A Landau-level droplet of six spin-polarized fermions at L = 35 with Gaussian repulsion: bounds from smaller clusters

Six spin-polarized fermions in the plane are restricted to one Landau level, with orbitals of angular momentum 0, 1, 2, … and total angular momentum L = 35, which leaves 282 states. A pair of relative angular momentum m (odd) has the energy V_m = (3/4)^m, as for a Gaussian potential in the lowest level. Bound the least interaction energy E.

Bounds are rounded outwards (lower ones down, upper ones up), the certificate's constant down, and the first term of each S(x) up. Gaps come from the printed numbers.

The energy is Σ V_m n_m, where n_m ≥ 0 is the mean number of pairs with that m, so conditions on the n_m bound it from below. The m of the 15 pairs sum to 6/2 times the part of L that isn't in the centre of mass, so Σ m n_m ≤ 6·35/2 = 105, a mean m ≤ 7. The optimum, on the convex hull of V_m, is n₇ = 15, with V₇ ≈ 0.1335, so E ≥ 15·0.1335 → 2.00.

The guiding-centre structure factor at wave number √x is a mean square. Averaged over directions, that says S(x) = 3 exp(x/2) + Σ n_m L_m(x) ≥ 0, with Laguerre's L_m. With the first term rounded up, that optimum has S(0.5) ≈ 3.86 + 15·(−0.518) ≈ −3.9. Imposing it at 19 points up to x = 5 gives 3.33, at n₃ ≈ 6.30, n₅ ≈ 1.60 and n₁₁ ≈ 7.10 (rounded afterwards). The rounded certificate is V_m ≥ 0.5921 − 0.04 m + 0.35 L_m(0.5) for m = 1, 3, …, 35, so E ≥ 15·0.5921 − 0.04·105 − 0.35·3.86 ≥ 3.33.

Clusters give another bound. Let e_k(M) be the least energy of k particles with angular momentum M. Any k of the six have the same energy per pair as the whole, and a mean internal M ≤ 35(k − 1)/5, so the lower convex hull of e_k over all M ≤ 35 bounds that energy. Only M near the mean are listed, but the hull also takes in the others, bounded by diagonalization or by the hull for k − 1.
k = 3, mean M ≤ 14: for M = 9 to 19, e₃ ≥ 0.9, 0.9, 0.8222, 0.6023, 0.6023, 0.578, 0.4027, 0.4027, 0.4027, 0.2693, 0.2693. The hull rests on M = 12 and 15, so E ≥ (15/3)·[(1/3)·0.6023 + (2/3)·0.4027] ≥ 2.34.
k = 4, mean M ≤ 21: for M = 16 to 26, e₄ ≥ 1.7992, 1.6661, 1.4251, 1.4251, 1.3632, 1.2628, 1.0632, 1.0632, 1.028, 0.9738, 0.7973. The hull rests on M = 18 and 22, so E ≥ (15/6)·[(1/4)·1.4251 + (3/4)·1.0632] ≥ 2.88.
k = 5, mean M ≤ 28: for M = 23 to 33, e₅ ≥ 2.86, 2.759, 2.5323, 2.5033, 2.4169, 2.3006, 2.2205, 2.0053, 2.0053, 1.9509, 1.8495. The hull rests on M = 25 and 30, so E ≥ (15/10)·[(2/5)·2.5323 + (3/5)·2.0053] ≥ 3.32.

From above, the best single configuration, in the orbitals 0, 5, 6, 7, 8, 9, has n₁, n₃, …, n₁₅ ≈ 1.83, 3.79, 2.64, 1.27, 1.10, 1.47, 1.57, 0.96 and, from all its unrounded n_m, E ≤ 3.97. Diagonalization gives 1.01, 4.14, 3.02, 1.65, 1.19, 1.26, 1.22, 0.87 and E ≤ 3.63.
bound | largest matrix | E ≥ | gap/3.63 | time
pairs | 1 | 2.00 | 45% | –
pairs and S(x) | 1 | 3.33 | 8.3% | 8 ms
k = 3 | 30 | 2.34 | 36% | 30 ms
k = 4 | 150 | 2.88 | 21% | 50 ms
k = 5 | 377 | 3.32 | 8.5% | 0.1 s

For L = 32 to 37, the best of these methods, rerun at each L, put E in [3.70, 4.09], [3.57, 3.86], [3.45, 3.85], [3.33, 3.63], [3.21, 3.55], [3.09, 3.45].